Eleven impenetrable particles of unequal masses

Point particles of masses 3, 3, 4, 3, 3, 4, 4, 3, 4, 3 and 3 keep that order in a hard box of length 1. H = −Σ(1/mᵢ)∂ᵢ², and ψ vanishes at every contact, so this is a billiard in an 11-simplex. Bound its ground energy E, in units of π².

Bounds are rounded outwards (lower ones down, upper ones up). Percentages come from the printed bounds.

Equal masses m are free fermions with E = 506/m, and adding mass lowers E, so 253/2 ≤ E ≤ 506/3.

Let s₀, …, s₁₁ be the gaps. Their product φ is positive, and its local energy Hφ/φ, whose minimum is a lower bound (Barta), is 2/(3s₀s₁) + 2/(3s₁s₂) + 1/(2s₂s₃) + 2/(3s₃s₄) + 2/(3s₄s₅) + 1/(2s₅s₆) + 1/(2s₆s₇) + 2/(3s₇s₈) + 1/(2s₈s₉) + 2/(3s₉s₁₀) + 2/(3s₁₀s₁₁). Apply AM–GM with the weights (8, 6, 5, 6, 6, 5, 5, 6, 5, 6, 8)/66. The resulting monomial is least at s = (8, 14, 11, 11, 12, 11, 10, 11, 11, 11, 14, 8)/132, so π²E ≥ 8×66³/(8¹⁶·10¹⁰·11⁶⁶·12¹²·14²⁸·18³⁰·20²⁰·24¹⁶)^(1/66), or E ≥ 94.12.

Dropping the kinetic energy of every (k + 1)-th particle turns it into a wall that may stand anywhere. A block between walls costs e/length², and by Hölder the blocks together cost at least (Σ∛e)³. Unequal blocks are triangles and tetrahedra, certified by finite elements. Their e and all cube roots are rounded down.

k | frozen particles | blocks' masses and e | cost
1 | 1, 3, 5, 7, 9, 11 | (3) 1/3; (3) 1/3; (4) 1/4; (3) 1/3; (3) 1/3 | (0.693 + 0.693 + 0.629 + 0.693 + 0.693)³ ≥ 39.33
1 | 2, 4, 6, 8, 10 | (3) 1/3; (4) 1/4; (3) 1/3; (4) 1/4; (4) 1/4; (3) 1/3 | (0.693 + 0.629 + 0.693 + 0.629 + 0.629 + 0.693)³ ≥ 62.38
2 | 1, 4, 7, 10 | (3, 4) 1.450; (3, 4) 1.450; (3, 4) 1.450; (3) 1/3 | (1.131 + 1.131 + 1.131 + 0.693)³ ≥ 68.21
2 | 2, 5, 8, 11 | (3) 1/3; (4, 3) 1.450; (4, 4) 5/4; (4, 3) 1.450 | (0.693 + 1.131 + 1.077 + 1.131)³ ≥ 65.54
2 | 3, 6, 9 | (3, 3) 5/3; (3, 3) 5/3; (4, 3) 1.450; (3, 3) 5/3 | (1.185 + 1.185 + 1.131 + 1.185)³ ≥ 102.8
3 | 1, 5, 9 | (3, 4, 3) 4.304; (4, 4, 3) 3.888; (3, 3) 5/3 | (1.626 + 1.572 + 1.185)³ ≥ 84.20
3 | 2, 6, 10 | (3) 1/3; (4, 3, 3) 4.237; (4, 3, 4) 3.835; (3) 1/3 | (0.693 + 1.618 + 1.565 + 0.693)³ ≥ 95.38
3 | 3, 7, 11 | (3, 3) 5/3; (3, 3, 4) 4.237; (3, 4, 3) 4.304 | (1.185 + 1.618 + 1.626)³ ≥ 86.87
3 | 4, 8 | (3, 3, 4) 4.237; (3, 4, 4) 3.888; (4, 3, 3) 4.237 | (1.618 + 1.572 + 1.618)³ ≥ 111.1

Each particle moves in k of its k + 1 rows, so E ≥ 39.33 + 62.38 ≥ 101.7, E ≥ (68.21 + 65.54 + 102.8)/2 ≥ 118.2 and E ≥ (84.20 + 95.38 + 86.87 + 111.1)/3 ≥ 125.8. From above, try Πsᵃ, with a power a for each gap.

gap | adjacent Σ1/m | a | Σ(1/m)/(2a − 1) | mean s
s₀ | 1/3 | 5/4 | 2/9 | 3.5/47 = 0.074
s₁ | 1/3 + 1/3 = 2/3 | 3/2 | 1/3 | 4/47 = 0.085
s₂ | 1/3 + 1/4 = 7/12 | 3/2 | 7/24 | 4/47 = 0.085
s₃ | 1/4 + 1/3 = 7/12 | 3/2 | 7/24 | 4/47 = 0.085
s₄ | 1/3 + 1/3 = 2/3 | 3/2 | 1/3 | 4/47 = 0.085
s₅ | 1/3 + 1/4 = 7/12 | 3/2 | 7/24 | 4/47 = 0.085
s₆ | 1/4 + 1/4 = 1/2 | 3/2 | 1/4 | 4/47 = 0.085
s₇ | 1/4 + 1/3 = 7/12 | 3/2 | 7/24 | 4/47 = 0.085
s₈ | 1/3 + 1/4 = 7/12 | 3/2 | 7/24 | 4/47 = 0.085
s₉ | 1/4 + 1/3 = 7/12 | 3/2 | 7/24 | 4/47 = 0.085
s₁₀ | 1/3 + 1/3 = 2/3 | 3/2 | 1/3 | 4/47 = 0.085
s₁₁ | 1/3 | 5/4 | 2/9 | 3.5/47 = 0.074

With Σ(2a + 1) = 47 and the fourth column's sum, Dirichlet's integral gives π²E ≤ 46×45×(31/9)/4. A polynomial factor improves on it:

degree | terms | E ≤ | excess over 126.5 | time
0 | 1 | 180.7 | 43% | 8 ms
1 | 12 | 180.0 | 42% | 9 ms
2 | 78 | 166.9 | 32% | 20 ms
3 | 364 | 164.1 | 30% | 0.3 s

So 126.5 ≤ E ≤ 164.1, where the lower bound is the equal-mass one, which no later step beats. The last trial state has the mean gaps (0.070, 0.088, 0.086, 0.086, 0.089, 0.086, 0.082, 0.085, 0.085, 0.085, 0.088, 0.070).